Ising model on the bcc lattice, with J₁, J₃, J₄, J₅ and h

The infinite bcc lattice consists of the integer points (x, y, z) with all three coordinates even or all odd, with metric R² = x² + y² + z². Each site has a spin σ = ±1, and H = Σ J σᵢσⱼ − Σ h σᵢ, counting each pair once, with couplings labelled by symmetry class.

class | R² | example | pairs per site
1 | 3 | (0,0,0) to (1,1,1) | 4
3 | 8 | (0,0,0) to (2,2,0) | 6
4 | 11 | (0,0,0) to (3,1,1) | 12
5 | 12 | (0,0,0) to (2,2,2) | 4

Bound the ground-state energy per site, E₀, for (J₁, J₃, J₄, J₅, h) = (5, −2, −1, 2, 26), (6, 4, −1, −5, 51), (3, 1, 1, 1, 29), (5, 1, 2, −2, 95) and (20, 4, 2, −3, 197).

With spatial averages M = ⟨σ⟩ and C = ⟨σᵢσⱼ⟩, the energy per site is E = 4J₁C₁ + 6J₃C₃ + 12J₄C₄ + 4J₅C₅ − hM. An inequality that holds in every state of a small cluster can be averaged over all the cluster's symmetry images. That makes it a linear constraint on these moments in any configuration, periodic or not. Below, a, b, c, … are the values on a cluster's sites, in order, and brackets give the classes of their pairs. Each step adds a constraint that the last optimum violates, and minimizes E again. The steps were picked from a wider search, with the final certificate known.

For (5, −2, −1, 2, 26), E = −26M + 20C₁ − 12C₃ − 12C₄ + 8C₅. Term by term, E ≥ −78 at the moments (M, C₁, C₃, C₄, C₅) = (1, −1, 1, 1, −1).
On the pair a (0,0,0), b (1,1,1) [in class 1], L₁ = ⟨(1−a)(1−b)⟩ = 1 − 2M + C₁ ≥ 0. It was −2 at the last optimum; now linear programming gives E ≥ −52 at (0, −1, 1, 1, −1).
On the right triangle a (−2,0,0), b (0,2,0), c (1,1,1) [bc in class 1; ab in 3; ac in 4], ⟨(b+c−a)²⟩ = 3 + 2C₁ − 2C₃ − 2C₄ ≥ 1, as the sum is odd, so L₂ = 1 + C₁ − C₃ − C₄ ≥ 0. It was −2; now E ≥ −38 at (1, 1, 1, 1, −1).
On (0,0,0), (2,2,2) [in class 5], L₃ = ⟨(1−a)(1−b)⟩ = 1 − 2M + C₅ ≥ 0. It was −2; now E ≥ −28 at (0, −1, 1, −1, −1).
On (0,0,0), (1,1,1), (2,2,2) [ab, bc in 1; ac in 5], (a+b+c)² ≥ 1 gives L₄ = 1 + 2C₁ + C₅ ≥ 0. It was −2; now E ≥ −26 at (1/3, −1/3, 1, −1/3, −1/3).
On the tetrahedron a (1,1,−1), b (0,2,0), c (−1,−1,1), d (2,0,2) [ab in 1; ad, bc, cd in 4; ac, bd in 5], ⟨(a+b+c+d−1)²⟩ = 5 − 8M + 2C₁ + 6C₄ + 4C₅ ≥ 1, so L₅ = 2 − 4M + C₁ + 3C₄ + 2C₅ ≥ 0. It was −4/3, but (1/3, −1/3, 5/9, 1/9, −1/3) still reaches −26.
On a (−1,1,−1), b (0,0,0), c (2,2,0), d (1,−1,1) [ab, bd in 1; bc in 3; ac, cd in 4; ad in 5], ⟨(a+b−c+d−1)²⟩ = 5 − 4M + 4C₁ − 2C₃ − 4C₄ + 2C₅ ≥ 1, so L₆ = 2 − 2M + 2C₁ − C₃ − 2C₄ + C₅ ≥ 0. It was −4/9; now E ≥ −25 at (1/2, 0, 1, 0, 0).
The certificate is E + 25 = 5L₁ + (5/4)L₂ + (3/4)L₅ + (13/2)L₆ + (17/4)(1 − C₃), in which no term is negative. From above, a search of periodic cells suggests σ = −1 only where x + y + z ≡ 0 mod 4 (4-site cell, D0₃ order). Per cell 8 of 16, 0 of 24, 24 of 48 and 8 of 16 pairs are antiparallel, which matches the optimum, so E₀ = −25.
Relative to the ordering energy (a uniformly random configuration’s energy minus this one’s), 25, the gap went 212%, 108%, 52%, 12%, 4.0%, 4.0%, 0, and dropping one constraint reopens it to 20% (L₁), 1.5% (L₂), 4.0% (L₅) or 4.0% (L₆). The simpler choice of σ = +1 everywhere has moments (1, 1, 1, 1, 1), so the certificate's nonzero term is L₅ = 4, and it lies (3/4)·4 = 3 above the lower bound.

For (6, 4, −1, −5, 51), E = −51M + 24C₁ + 24C₃ − 12C₄ − 20C₅. With L₁ to L₆, E ≥ −83 at (1, 1, −1, 1, 1).
On (0,0,0), (2,2,0) [in class 3], L₇ = ⟨(1−a)(1−b)⟩ = 1 − 2M + C₃ ≥ 0. It was −2; now E ≥ −80 at (0, −1, −1, 1, 1).
On (−2,0,0), (1,1,1), (0,2,2) [bc in 1; ab in 4; ac in 5], (b+c−a)² ≥ 1 gives L₈ = 1 + C₁ − C₄ − C₅ ≥ 0. It was −2; now E ≥ −56 at (0, −1, −1, −1, 1).
On (2,0,0), (0,2,0), (0,0,2) [all pairs in class 3], (a+b+c)² ≥ 1 gives L₉ = 1 + 3C₃ ≥ 0. It was −2; now E ≥ −49 at (1/3, −1/3, −1/3, −1/3, 1).
On the regular tetrahedron a (0,0,0), b (2,2,0), c (2,0,2), d (0,2,2) [all pairs in class 3], ⟨(a+b+c+d−1)²⟩ = 5 − 8M + 12C₃ ≥ 1, so L₁₀ = 1 − 2M + 3C₃ ≥ 0. It was −2/3; now E ≥ −91/2 at (1/2, 0, 0, 0, 1).
On the centred tetrahedron a (0,0,0), b (2,2,0), c (1,1,1), d (2,0,2), e (0,2,2) [ac, bc, cd, ce in 1; ab, ad, ae, bd, be, de in 3], ⟨(a+b+c+d+e−2)²⟩ = 9 − 20M + 8C₁ + 12C₃ ≥ 1, so L₁₁ = 2 − 5M + 2C₁ + 3C₃ ≥ 0. It was −1/2; now E ≥ −217/5 at (3/5, 1/5, 1/5, 1/5, 1).
On a (0,0,0), b (2,2,0), c (1,−1,1), d (−1,1,1), e (2,0,2), f (0,2,2) [ac, ad, ce, df in 1; ab, ae, af, be, bf, cd, ef in 3; bc, bd, cf, de in 4], ⟨(a+b+c+d+e+f−3)²⟩ = 15 − 36M + 8C₁ + 14C₃ + 8C₄ ≥ 1, so L₁₂ = 7 − 18M + 4C₁ + 7C₃ + 4C₄ ≥ 0. It was −4/5; now E ≥ −85/2 at (1/2, 1/4, 0, 1/4, 1).
The certificate is E + 85/2 = (45/4)L₇ + 18L₈ + (3/4)L₁₀ + (3/2)L₁₂ + 2(1 − C₅). Take σ = −1 only at (0,0,0), with periods (1,1,1), (−1,3,−1), (−1,−1,3) (4-site cell). Per cell 6 of 16, 12 of 24, 18 of 48 and 0 of 16 pairs are antiparallel, which matches the optimum, so E₀ = −85/2.
Relative to the ordering energy, 85/2, the gap went 95%, 88%, 32%, 15%, 7.1%, 2.1%, 0, and dropping one constraint reopens it to 16% (L₇), 25% (L₈) or 2.1% (L₁₂). Dropping just L₁₀ costs nothing. As C₃ = −(1/2)L₇ + (1/2)L₁₀, any configuration within ε of E₀ has −(2/45)ε ≤ C₃ ≤ (2/3)ε.

For (3, 1, 1, 1, 29), E = −29M + 12C₁ + 6C₃ + 12C₄ + 4C₅. With L₁ to L₁₂, E ≥ −134/7 at (0, −1, 1/7, −1, 1).
On the tetrahedron a (−1,1,−1), b (0,0,0), c (2,2,0), d (1,1,1) [ab, bd, cd in 1; ad, bc in 3; ac in 4], ⟨(a+b+c+d−1)²⟩ = 5 − 8M + 6C₁ + 4C₃ + 2C₄ ≥ 1, so L₁₃ = 2 − 4M + 3C₁ + 2C₃ + C₄ ≥ 0. It was −12/7; now E ≥ −79/5 at (9/25, −7/25, 13/25, −19/25, 1).
On (0,0,0), (3,1,1) [in class 4], L₁₄ = ⟨(1−a)(1−b)⟩ = 1 − 2M + C₄ ≥ 0. It was −12/25; now E ≥ −115/8 at (3/8, −1/4, 1/4, −1/4, 1/4).
On a (1,1,−1), b (0,0,0), c (2,2,0), d (1,−1,1), e (−1,1,1), f (2,0,2), g (0,2,2) [ab, ac, bd, be, df, eg in 1; ad, ae, bc, bf, bg, cf, cg, de, fg in 3; af, ag, cd, ce, dg, ef in 4], ⟨(a+b+c+d+e+f+g−2)²⟩ = 11 − 28M + 12C₁ + 18C₃ + 12C₄ ≥ 1, so L₁₅ = 5 − 14M + 6C₁ + 9C₃ + 6C₄ ≥ 0. It was −1; now E ≥ −57/4 at (1/4, −1/2, 1/2, −1/2, 1/2).
The certificate is E + 57/4 = (31/16)L₁ + 2L₅ + (39/16)L₁₃ + (45/16)L₁₄ + (1/8)L₁₅. Take σ = −1 only at (0,0,0), (0,2,0), (0,0,2), with periods (2,0,0), (0,4,0), (0,0,4) (8-site cell). Per cell 24 of 32, 12 of 48, 72 of 96 and 8 of 32 pairs are antiparallel, which matches the optimum, so E₀ = −57/4.
Relative to the ordering energy, 57/4, the gap went 34%, 11%, 0.88%, 0, and dropping one constraint reopens it to 4.1% (L₁), 16% (L₅), 7.6% (L₁₃), 5.3% (L₁₄) or 0.88% (L₁₅). The simpler choice of σ = −1 only where x ≡ 0 mod 2 (2-site cell, B2 order) has moments (0, −1, 1, −1, 1), so the certificate's nonzero term is L₁₅ = 2, and it lies (1/8)·2 = 1/4 above the lower bound.

For (5, 1, 2, −2, 95), E = −95M + 20C₁ + 6C₃ + 24C₄ − 8C₅. With L₁ to L₁₅, E ≥ −164/3 at (2/3, 1/3, 1/3, 1/3, 1).
On a (1,1,−1), b (0,0,0), c (2,0,0), d (0,2,0), e (1,−1,1), f (−1,1,1), g (1,1,1), k (0,0,2), l (2,2,2) [ab, ac, ad, be, bf, bg, ce, cg, df, dg, ek, fk, gk, gl in 1; ag, bc, bd, bk, eg, fg in a further class 2, with R² = 4; ae, af, cd, ck, cl, dk, dl, ef, kl in 3; ak, al, cf, de, el, fl in 4; bl in 5], ⟨(a−b+c+d+e+f+g+k+2l−5)²⟩ = 37 − 80M + 14C₁ + 24C₃ + 18C₄ − 4C₅ ≥ 1, so L₁₆ = 18 − 40M + 7C₁ + 12C₃ + 9C₄ − 2C₅ ≥ 0. It was −4/3; now E ≥ −217/4 at (3/4, 1/2, 1/2, 1/2, 1).
The certificate is E + 217/4 = (285/16)L₁ + (9/4)L₇ + (339/16)L₁₄ + (5/16)L₁₆ + (59/8)(1 − C₅). Take σ = −1 only at (0,0,0), with periods (2,2,2), (2,−2,2), (−2,2,2) (8-site cell). Per cell 8 of 32, 12 of 48, 24 of 96 and 0 of 32 pairs are antiparallel, which matches the optimum, so E₀ = −217/4.
Relative to the ordering energy, 217/4, the gap went 0.77%, 0, and dropping one constraint reopens it to 6.7% (L₁), 1.4% (L₇), 28% (L₁₄) or 0.77% (L₁₆). The simpler choice of σ = −1 only at (0,0,0), with periods (0,2,0), (2,0,2), (2,0,−2) (4-site cell) has moments (1/2, 0, 1/3, 0, 1), so the certificate's nonzero term is L₇ = 1/3, and it lies (9/4)·(1/3) = 3/4 above the lower bound.

For (20, 4, 2, −3, 197), E = −197M + 80C₁ + 24C₃ + 24C₄ − 12C₅. With L₁ to L₁₆, E ≥ −1667/16 at (7/16, −1/8, 7/24, −1/8, 1).
On the octahedron a (1,1,−1), b (2,0,0), c (0,2,0), d (1,−1,1), e (−1,1,1), f (0,0,2) [ab, ac, bd, ce, df, ef in 1; ad, ae, bc, bf, cf, de in 3; af, be, cd in 4], ⟨(a+b+c+d+e+f−3)²⟩ = 15 − 36M + 12C₁ + 12C₃ + 6C₄ ≥ 1, so L₁₇ = 7 − 18M + 6C₁ + 6C₃ + 3C₄ ≥ 0. It was −1/4; now E ≥ −518/5 at (2/5, −1/5, 1/3, −1/5, 1).
On a (1,1,−1), b (0,0,0), c (2,0,0), d (0,2,0), e (1,−1,1), f (1,1,1), g (3,1,1), k (0,0,2), l (2,2,2) [ab, ac, ad, be, bf, ce, cf, cg, df, ek, fk, fl, gl in 1; af, bc, bd, bk, ef, fg in 2; ae, ag, cd, ck, cl, dk, dl, eg, kl in 3; ak, al, bg, de, dg, el, gk in 4; bl in 5], ⟨(a−b+c+d+e+f+g+k+2l−3)²⟩ = 21 − 48M + 18C₁ + 24C₃ + 14C₄ − 4C₅ ≥ 1, so L₁₈ = 10 − 24M + 9C₁ + 12C₃ + 7C₄ − 2C₅ ≥ 0. It was −4/5; now E ≥ −205/2 at (1/2, 0, 1/3, 0, 1).
The certificate is E + 205/2 = (501/8)L₁ + (75/8)L₁₄ + (5/16)L₁₆ + (27/16)L₁₈ + 8(1 − C₅). Take σ = −1 only at (0,0,0), with periods (0,2,0), (2,0,2), (2,0,−2) (4-site cell). Per cell 8 of 16, 8 of 24, 24 of 48 and 0 of 16 pairs are antiparallel, which matches the optimum, so E₀ = −205/2.
Relative to the ordering energy, 205/2, the gap went 1.6%, 1.1%, 0, and dropping one constraint reopens it to 15% (L₁), 5.2% (L₁₄) or 1.1% (L₁₈). Dropping just L₁₆ costs nothing. As C₁ = (3/4)L₁ + (1/4)L₁₄ − (1/8)L₁₆ + (1/8)L₁₈, any configuration within ε of E₀ has −(2/5)ε ≤ C₁ ≤ (2/27)ε.

The searches whose results were kept took 2 s.